Pairing of 6 active electrons in shells of a cubic grain: quasi-spin bounds

Above ten frozen levels, the model keeps six levels at ε = 0, 2, 4, 5, 7, 8 (in model units), with room for Ω = 3, 3, 6, 4, 6, 6 time-reversed pairs. All 6 electrons are paired (seniority 0). With p_j pairs in level j, and S₊ = Σ S_j₊ creating a pair in any state,
H = 4 p₂ + 8 p₃ + 10 p₄ + 14 p₅ + 16 p₆ − G S₊S₋, G = 0.3.
Bound the lowest energy E in this sector.

Bounds are rounded outwards (lower ones down, upper ones up), and the terms that go into them to the safe side. Gaps come from the printed numbers, unless stated otherwise.

The levels are quasi-spins 3/2, 3/2, 3, 2, 3, 3, with S_j₊S_j₋ = p_j(Ω_j − p_j + 1). The Fermi sea p = (3, 0, 0, 0, 0, 0) gives E ≤ 0 − 0.3·(3·1) = −0.9. The total quasi-spin is ≤ 14, so its Casimir gives S₊S₋ ≤ 3·26 = 78 and E ≥ 0 − 0.3·78 = −23.4. The state φ that attains 78 fills each level to 3/28, and has energy (3/28)·280 − 23.4 ≤ 6.60.

Two-level pieces. Write H as a sum of five pieces, each with one step of the spectrum and a share of G, so that E is at least the sum of their minima. With q pairs above level k, a piece is tridiagonal in q, for two quasi-spins that Perron–Frobenius makes maximal.
k | piece | quasi-spins | q | lowest ≥
1 | 4 q − 0.126 S₊S₋ | 3/2, 25/2 | 0 to 3 | −1.709
2 | 4 q − 0.117 S₊S₋ | 3, 11 | 0 to 3 | −3.082
3 | 2 q − 0.033 S₊S₋ | 6, 8 | 0 to 3 | −1.276
4 | 4 q − 0.021 S₊S₋ | 8, 6 | 0 to 3 | −0.938
5 | 2 q − 0.003 S₊S₋ | 11, 3 | 0 to 3 | −0.182
Piece 1 has diagonal (−0.378, 0.346, 1.574, 3.306) and off-diagonal −0.126·(√75, √192, √207). Shifted by 1.709, its pivots are 1.33, 1.16, 0.656, 0.0067 > 0.
Piece 2 has diagonal (−1.404, 0.256, 2.384, 4.98) and off-diagonal −0.117·(√264, √420, √360). Shifted by 3.082, its pivots are 1.68, 1.18, 0.611, 0.0013 > 0.
Piece 3 has diagonal (−0.99, 0.746, 2.614, 4.614) and off-diagonal −0.033·(√480, √660, √504). Shifted by 1.276, its pivots are 0.286, 0.194, 0.191, 3.0 > 0.
Summing all five, E ≥ −7.19.

Cooper pairs as bosons. Since p_j ≥ S_j₊S_j₋/Ω_j, Cauchy–Schwarz shows that each pair has at least the energy z, for any z < 0 with G Σ Ω_j/(2ε_j − z) ≤ 1. At z = −2.369 that sum is 0.3·(3/2.369 + 3/6.369 + 6/10.369 + 4/12.369 + 6/16.369 + 6/18.369) < 1, so E ≥ 3·(−2.369) ≥ −7.11.

Barta. No off-diagonal element of H is positive, so E is at least the least local energy Hψ/ψ of any ψ > 0. With the amplitude Π x_j^p_j on each placement of the 3 pairs, Hψ/ψ = Σ 2ε_j p_j − G[3 + (Σ p_j/x_j)(Σ (Ω_j − p_j) x_j)]. For x = 1, 0.3719, 0.2284, 0.1915, 0.1447, 0.1289, the five lowest of the 56 fillings p and the highest are
(0, 0, 0, 0, 0, 3): 48 − 0.3·(3 + 23.274·7.507) ≥ −5.32
(0, 0, 3, 0, 0, 0): 24 − 0.3·(3 + 13.135·7.2085) ≥ −5.31
(3, 0, 0, 0, 0, 0): 0 − 0.3·(3 + 3·4.8937) ≥ −5.31
(0, 3, 0, 0, 0, 0): 12 − 0.3·(3 + 8.067·6.778) ≥ −5.31
(0, 0, 0, 0, 1, 2): 46 − 0.3·(3 + 22.427·7.4912) ≥ −5.31
(2, 0, 0, 0, 0, 1): 16 − 0.3·(3 + 9.758·5.7648) ≥ −1.78
So E ≥ −5.32.

Cauchy–Schwarz. With weights w = 0.287, 0.179, 0.199, 0.109, 0.12, 0.106 of sum 1, S₊S₋ ≤ Σ S_j₊S_j₋/w_j, so H ≥ Σ f_j(p_j) with convex f_j:
f₁ = −(0.3/0.287) p(4 − p), increments −3.14, −1.05, 1.05
f₂ = 4 p − (0.3/0.179) p(4 − p), increments −1.03, 2.32, 5.68
f₃ = 8 p − (0.3/0.199) p(7 − p), increments −1.05, 1.97, 4.98, 8.00, 11.02, 14.03
f₄ = 10 p − (0.3/0.109) p(5 − p), increments −1.01, 4.50, 10.00, 15.50
f₅ = 14 p − (0.3/0.12) p(7 − p), increments −1.00, 4.00, 9.00, 14.00, 19.00, 24.00
f₆ = 16 p − (0.3/0.106) p(7 − p), increments −0.98, 4.68, 10.34, 16.00, 21.66, 27.32
The 3 smallest increments end at −1.05 (next: −1.03) and give p = (2, 0, 1, 0, 0, 0), so E ≥ −4.182 + 0 − 1.046 + 0 + 0 + 0 ≥ −5.23.

The projected BCS state (S₁₊ + 0.36 S₂₊ + 0.2 S₃₊ + 0.16 S₄₊ + 0.12 S₅₊ + 0.1 S₆₊)³|0⟩/3! has a squared norm of about 4.78, the t³ coefficient of (1 + t)³ (1 + 0.1296 t)³ (1 + 0.04 t)⁶ (1 + 0.0256 t)⁴ (1 + 0.0144 t)⁶ (1 + 0.01 t)⁶. It has ⟨p⟩ ≈ 1.95, 0.448, 0.293, 0.126, 0.107, 0.0747 and, from unrounded values, Σ 2ε_j⟨p_j⟩ ≤ 8.0915 and ⟨S₊S₋⟩ ≥ 40.3716, so E ≤ 8.0915 − 0.3·40.3716 ≤ −4.019. Barta's least and greatest local energies Hψ/ψ for a converged ψ > 0 (56 components, 20 ms) give −4.074 ≤ E ≤ −4.073, with ⟨p⟩ ≈ 1.98, 0.428, 0.282, 0.126, 0.101, 0.0785. That upper bound is a gain of 3.173 on the sea, of which this projected state misses 1.7%.

The column G = 0.3 gives the gap from each lower bound above to −4.073, as a share of that gain. The other two use their own gains, and retuned, unrounded bounds.
method | G = 0.075 | G = 0.3 | G = 1.2 | time
Casimir | 9580% | 609% | 44% | <1 ms
two-level pieces | 262% | 98% | 2.5% | 0.1 s
bosons | 3.7% | 96% | 12% | 0.2 s
Barta | 182% | 39% | 0.36% | 40 ms
Cauchy–Schwarz | 0.13% | 36% | 12% | 60 ms